An electron in a plane with charges 2 and −3 at a separation of 0.5: bounding the mean inverse distance from B from both sides by a moment bootstrap

An electron moves in the xz plane around two fixed point charges on the z axis: A, of charge 2, at z = −0.25, and B, of charge −3, at z = 0.25. Its distances are a from A and b from B. E is the ground-state energy. In atomic units, without the constant Coulomb energy between A and B,
  H = −∇²/2 + V, with V = 3/b − 2/a.
Take it as known from a trial state that E ≤ −2.1607. The trial state's other means are not bounds, however. The task is to bound the mean inverse distance from B in the exact state, without a basis set.

Use the elliptic coordinates λ = 2(a + b) and μ = 2(a − b), and let p = λ² − μ², so that λ ≥ 1, −1 ≤ μ ≤ 1 and V = 4λ/p + 20μ/p. The lowest state is unique and has no nodes, so it is a function of λ and μ. With Δ = ∇²,
  |∇λ|² = 16(λ² − 1)/p, |∇μ|² = 16(1 − μ²)/p, ∇λ·∇μ = 0, Δλ = 16λ/p, Δμ = −16μ/p.
The quantity to bound is the mean of O = 4λ/p + 4μ/p. In the trial state, which comes from a large variational calculation, this mean is about 1.76 (computed).

Let ψ be the lowest state, ⟨X⟩ the mean of X with weight |ψ|², and g = ∇ ln ψ. For any function f, ⟨f(H − E)⟩ = 0, which after integrating by parts reads
  ⟨f|g|²/2 + f(V − E) − Δf/4⟩ = 0.
For any vector field Y, integrating by parts gives
  ⟨Y·g + div Y/2⟩ = 0,
where div(h∇v) = ∇h·∇v + hΔv. Here Y and ∇f must stay bounded near the charges, have no jumps, and grow at most like a power, so that no boundary term is left. The bootstrap keeps a few of these identities, forgets that they come from a wave function, and allows any probability distribution of the configuration and of g that satisfies them. The bound is the most extreme mean of any allowed distribution. An identity that this distribution already satisfies can't improve it alone. One that it violates may not either, if other distributions tie with it. To prove a bound, add the identities with multipliers, so that f and Y become sums. Completing the square in g gives
  ⟨f(V − E) − Δf/4 + div Y/2 − |Y|²/(2f)⟩ ≤ 0, provided that f ≥ 0.
As f ≥ 0, this stays true with E raised to −2.1607. Call the function in these brackets U. Then if O + U ≥ C everywhere, ⟨O⟩ ≥ C, and if O − U ≤ C everywhere, ⟨O⟩ ≤ C. “Proved” means that this was verified rigorously for all configurations by Bernstein subdivision. Proved bounds are rounded outwards. Limits are for ε → 0⁺, and a vanishing probability can still add to a mean that is large there. The distributions are rounded, so they meet even the kept identities only to within about 3% of their terms.

Each round scans a list of 26 simple identities for single additions, taking each f with its matching Y. It also looks for groups, by adding all the identities up to some degree and, if they gain, dropping the least useful in turn. It sets aside additions that gain too little, are numerically doubtful, or would bring more than 6 new identities or 14 in all. Of the rest it keeps the one with the largest estimate of ln(old gap/new gap)/(n + 1), even if another has a better bound. Here n is the number of identities added, and the gap is to the trial state's mean of O. Any other additions shown are picked afterwards, and only if their bounds are worse and don't nearly tie. The tests on the distributions also come afterwards, and play no part in the choice.

First the lower bound. Start with (1) and (2):
  (1) f = 1: ⟨|g|²⟩/2 + 4⟨λ/p⟩ + 20⟨μ/p⟩ − E = 0.
  (2) Y = ∇λ: ⟨∇λ·g⟩ + 8⟨λ/p⟩ = 0.
These alone give nothing beyond the range of O itself (computed).

Round 1. Some of the candidate identities:
  (3) f = λ: ⟨λ|g|²⟩/2 − 4⟨λ/p⟩ + 4⟨λ²/p⟩ + 20⟨λμ/p⟩ − E⟨λ⟩ = 0.
  (4) Y = λ∇μ: ⟨λ∇μ·g⟩ − 8⟨λμ/p⟩ = 0.
  (5) Y = μ∇λ: ⟨μ∇λ·g⟩ + 8⟨λμ/p⟩ = 0.
  (6) Y = μ∇μ: ⟨μ∇μ·g⟩ + 8⟨1/p⟩ − 16⟨μ²/p⟩ = 0.
Adding identities to those kept so far would give (computed):
  (3) and (4): ⟨O⟩ ≥ 1.43
  (5): no gain (meaning under about 1% of what is left to gain)
  (6): ⟨O⟩ ≥ 0.10
Keep (3) and (4). Leaving one of them out would give, for example (computed):
  (3) alone: ⟨O⟩ ≥ 0.94
  (4) alone: no gain
With f = 0.08λ − 0.011 and Y = 0.08∇λ + 0.1λ∇μ, ⟨O⟩ ≥ 1.42 is proved.
The allowed distribution with the smallest ⟨O⟩ is about this one (computed), which no wave function has:
  probability 0.89 at λ = 2.16, μ = −0.79 (0.34 from A), with g = −0.494∇λ − 1.33∇μ
  probability 0.11 at λ = 1.05, μ = −0.89 (0.040 from A), with g = −1.1∇λ − 1.44∇μ

Round 2. Some of the candidate identities, tested on this distribution with E = −2.1607:
  (7) f = μ: ⟨μ|g|²⟩/2 + 4⟨μ/p⟩ + 4⟨λμ/p⟩ + 20⟨μ²/p⟩ − E⟨μ⟩ = 0.
    Here the left side is −3.57 − 1.96 − 2.83 + 8.36 − 1.73 ≈ −1.73.
  (8) Y = λ∇λ: ⟨λ∇λ·g⟩ + 16⟨λ²/p⟩ − 8⟨1/p⟩ = 0.
    Here the left side is −14.5 + 22.7 − 4.6 ≈ 3.6.
  (9) Y = ∇μ: ⟨∇μ·g⟩ − 8⟨μ/p⟩ = 0.
    Here the left side is −3.46 + 3.91 ≈ 0.45.
Adding identities to those kept so far would give (computed):
  (7) and (8): ⟨O⟩ ≥ 1.65
  (9): ⟨O⟩ ≥ 1.44
Keep (7) and (8). Leaving one of them out would give, for example (computed):
  (7) alone: ⟨O⟩ ≥ 1.48
  (8) alone: ⟨O⟩ ≥ 1.50
With f = −0.099 + 0.155λ − 0.056μ and Y = (0.061 + 0.07λ)∇λ + 0.143λ∇μ, ⟨O⟩ ≥ 1.647 is proved.

Round 3. Some of the candidate identities:
  (10) f = λμ: ⟨λμ|g|²⟩/2 + 4⟨λ²μ/p⟩ + 20⟨λμ²/p⟩ − E⟨λμ⟩ = 0.
  (11) Y = λμ∇λ: ⟨λμ∇λ·g⟩ + 16⟨λ²μ/p⟩ − 8⟨μ/p⟩ = 0.
  (12) Y = μ²∇λ: ⟨μ²∇λ·g⟩ + 8⟨λμ²/p⟩ = 0.
Adding identities to those kept so far would give (computed):
  (10) and (11): ⟨O⟩ ≥ 1.689
  (12): ⟨O⟩ ≥ 1.695
  (5): ⟨O⟩ ≥ 1.683
  (6): ⟨O⟩ ≥ 1.657
Keep (12). With f = −0.0744 + 0.155λ − 0.08μ and Y = (0.0667 + 0.064λ + 0.05μ²)∇λ + 0.178λ∇μ, ⟨O⟩ ≥ 1.693 is proved.
The allowed distribution with the smallest ⟨O⟩ is about this one (computed), which no wave function has:
  probability 0.593 at λ = 1.29, μ = −0.64 (0.16 from A), with g = −0.96∇λ − 1.3∇μ
  probability 0.36 at λ = 2.4, μ = −1 (on the axis, 0.35 from A), with g = −0.716∇λ − 1.13∇μ
  probability 0.047 at λ = 6, μ = 1 (on the axis, 1.3 from B), with g = −0.646∇λ − 1.38∇μ
  probability 0.77ε at λ = 1, μ = ε − 1 (at A), with g = −1.13∇λ − 1.11∇μ

Round 4. Some of the candidate identities, tested on this distribution with E = −2.1607:
  (9) as above.
    Here the left side is −5.80 + 6.09 ≈ 0.29.
  (5) as above.
    Here the left side is 6.72 − 7.59 ≈ −0.87.
  (13) f = μ²: ⟨μ²|g|²⟩/2 − 8⟨1/p⟩ + 16⟨μ²/p⟩ + 4⟨λμ²/p⟩ + 20⟨μ³/p⟩ − E⟨μ²⟩ = 0.
    Here the left side is 4.1 − 7.5 + 10.5 + 3.3 − 11.7 + 1.4 ≈ 0.1.
  (10) as above.
    Here the left side is −7.6 − 5.1 + 16.5 − 2.3 ≈ 1.5.
  (11) as above.
    Here the left side is 11.0 − 20.4 + 6.1 ≈ −3.3.
  (14) Y = μ²∇μ: ⟨μ²∇μ·g⟩ + 16⟨μ/p⟩ − 24⟨μ³/p⟩ = 0.
    Here the left side is −2.4 − 12.2 + 14.0 ≈ −0.6.
Adding identities to those kept so far would give (computed):
  (9): ⟨O⟩ ≥ 1.698
  (5), (10), (11) and (13): ⟨O⟩ ≥ 1.717
  (14): no gain
  (5): ⟨O⟩ ≥ 1.698
Keep (5), (10), (11) and (13). Leaving one of them out would give, for example (computed):
  (5), (10) and (13) alone: ⟨O⟩ ≥ 1.713
  (5), (11) and (13) alone: ⟨O⟩ ≥ 1.706
With f = −0.0354 + 0.1503λ − 0.066μ − 0.03λμ − 0.012μ² and Y = (0.0421 + 0.07λ − 0.1μ − 0.01λμ + 0.01μ²)∇λ + 0.2204λ∇μ, ⟨O⟩ ≥ 1.714 is proved.

Now the upper bound. Start with (1) and (2).
With f = 0.2 and Y = 0.4∇λ, ⟨O⟩ ≤ 6 is proved.
The allowed distribution with the largest ⟨O⟩ is about this one (computed), which no wave function has:
  probability 1 at λ = 3, μ = 1 (on the axis, 0.50 from B), with g = −2∇λ
  probability 6.3ε at λ = 1, μ = ε − 1 (at A), with g = −2∇λ
  probability 0.99ε at λ = 1 + ε, μ = 1 (at B), with g = −2∇λ

Round 1. Some of the candidate identities, tested on this distribution with E = −2.1607:
  (9) as above.
    Here the left side is 0 + 20.2 ≈ 20.2.
  (5) as above.
    Here the left side is −32.0 − 18.2 ≈ −50.2.
  (4) as above.
    Here the left side is 0 + 18.2 ≈ 18.2.
Adding identities to those kept so far would give (computed):
  (9): ⟨O⟩ ≤ 1.9
  (5): no gain
  (4): ⟨O⟩ ≤ 4.2
Keep (9). With f = 0.334 and Y = 0.334∇λ + 0.334∇μ, ⟨O⟩ ≤ 1.951 is proved.
One more round was tried, but did not end in a better proved bound.

Together, 1.714 ≤ ⟨O⟩ ≤ 1.951.